Bounds along a uniform stretch of LiHeH⁴⁺ (isosceles triangle with apex angle 90°)

Two electrons move in the continuum around fixed nuclei: Li and He are each a distance R from H, at an angle of 90°. In atomic units Ĥ = h₁ + h₂ + 1/r₁₂ + 9.2426…/R, with h = −∇²/2 − 3/r_Li − 1/r_H − 2/r_He, and the last term of Ĥ is the Coulomb energy among the centres. The point group is Cs, with Li at (0.60, 0, 0)R, H at (−0.23, −0.55, 0)R and He at (−0.79, 0.28, 0)R. Enclose the lowest singlet and triplet at R = 0.8, 1.25 and 2, and the two-electron levels between those sizes.

Bounds are rounded outwards (lower ones down, upper ones up), with a²L rounded down and the tangents' coefficients up. Gaps come from the printed numbers.

Certified lower bounds on the lowest few levels of h are:

R | 1a′ | 2a′ | 3a′ | 4a′ | 1a″
0.8 | −7.747 | −5.275 | −3.675 | −2.780 | −3.371
1.25 | −6.487 | −4.579 | −3.264 | −2.546 | −2.851
2 | −5.775 | −3.650 | −2.852 | −2.348 | −2.308

The electrons' repulsion is positive, so filling those levels gives a lower bound, called bare. Bazley's bound restores part of the repulsion, by the Cauchy–Schwarz inequality 1/r₁₂ ≥ (Q r₁₂ Q)⁻¹ on a set Q of orbital pairs. Correlated Gaussians give the upper bound. If that lies below Bazley's bound ρ on the next level of the same symmetry (or a later one, if several are treated together), their residual, weighted by the inverse kinetic energy, gives a third lower bound (Temple and Lehmann). The lowest singlet has no node and so is totally symmetric, while for other spins the lower bounds are taken over every symmetry and Gaussians are tried in the likeliest. The leading configurations' weights are uncertified. These first tables omit the Coulomb energy among the centres, and give in brackets the gap to the upper bound as a share of the trial function's mean electron repulsion W.

R | lowest singlet found | W | bare | Bazley | ρ | best enclosure
0.8 | ¹A′ (1a′)² 96% | 1.465 | −15.494 | −13.981 (7.1%) | −11.746 | [−13.8773688, −13.8772894] (0.0054%)
1.25 | ¹A′ (1a′)² 91%, 1a′ 2a′ 6% | 1.406 | −12.974 | −11.471 (8.7%) | −10.295 | [−11.3482967, −11.3481971] (0.0071%)
2 | ¹A′ (1a′)² 95% | 1.542 | −11.550 | −9.973 (16%) | −9.036 | [−9.7214609, −9.7214236] (0.0024%)

R | lowest triplet found | W | bare | Bazley | ρ | best enclosure
0.8 | ³A′ 1a′ 2a′ over 99% | 0.868 | −13.022 | −12.145 (2.3%) | −10.571 | [−12.125575, −12.125406] (0.019%)
1.25 | ³A′ 1a′ 2a′ 99% | 0.619 | −11.066 | −10.436 (1.8%) | −9.052 | [−10.424677, −10.424566] (0.018%)
2 | ³A′ 1a′ 2a′ 99% | 0.378 | −9.425 | −9.042 (23%) | −8.083 | [−8.9565513, −8.9564662] (0.023%)

R | triplet − singlet with Bazley's bounds | with the best
0.8 | [1.7322894, 1.855594] | [1.7517144, 1.7519628]
1.25 | [0.9121971, 1.046434] | [0.9235201, 0.9237307]
2 | [0.6794236, 1.0165338] | [0.7648723, 0.7649947]

Scaling lengths by R turns R²Ĥ into a kinetic energy plus R times a fixed potential, so for the total energy R²E is concave. At each size a, adding the centres' unrounded energy gives totals L ≤ E ≤ U. Chords of a²L bound R²E from below, and the trial function, of kinetic energy T, gives the tangent a²T + a(U − T)R from above. U is raised by 0.0001, which covers the rounding of T for R ≥ a/2.

a | singlet [L, U] | T | a²L | tangent | halfway to the next size
0.8 | [−2.3241, −2.3238] | 7.1716 | −1.4875 | 4.5899 − 7.5963R | E(1.025) ∈ [−3.65, −3.04]
1.25 | [−3.9542, −3.9539] | 6.7916 | −6.1785 | 10.6119 − 13.4318R | E(1.625) ∈ [−5.04, −4.24]
2 | [−5.1002, −5.1000] | 7.1789 | −20.4008 | 28.7156 − 24.5578R | —

a | triplet [L, U] | T | a²L | tangent | halfway to the next size
0.8 | [−0.5723, −0.5720] | 8.2271 | −0.3663 | 5.2654 − 7.0392R | E(1.025) ∈ [−2.43, −1.86]
1.25 | [−3.0306, −3.0303] | 6.8225 | −4.7354 | 10.6602 − 12.3160R | E(1.625) ∈ [−4.19, −3.54]
2 | [−4.3353, −4.3350] | 6.4014 | −17.3412 | 25.6056 − 21.4728R | —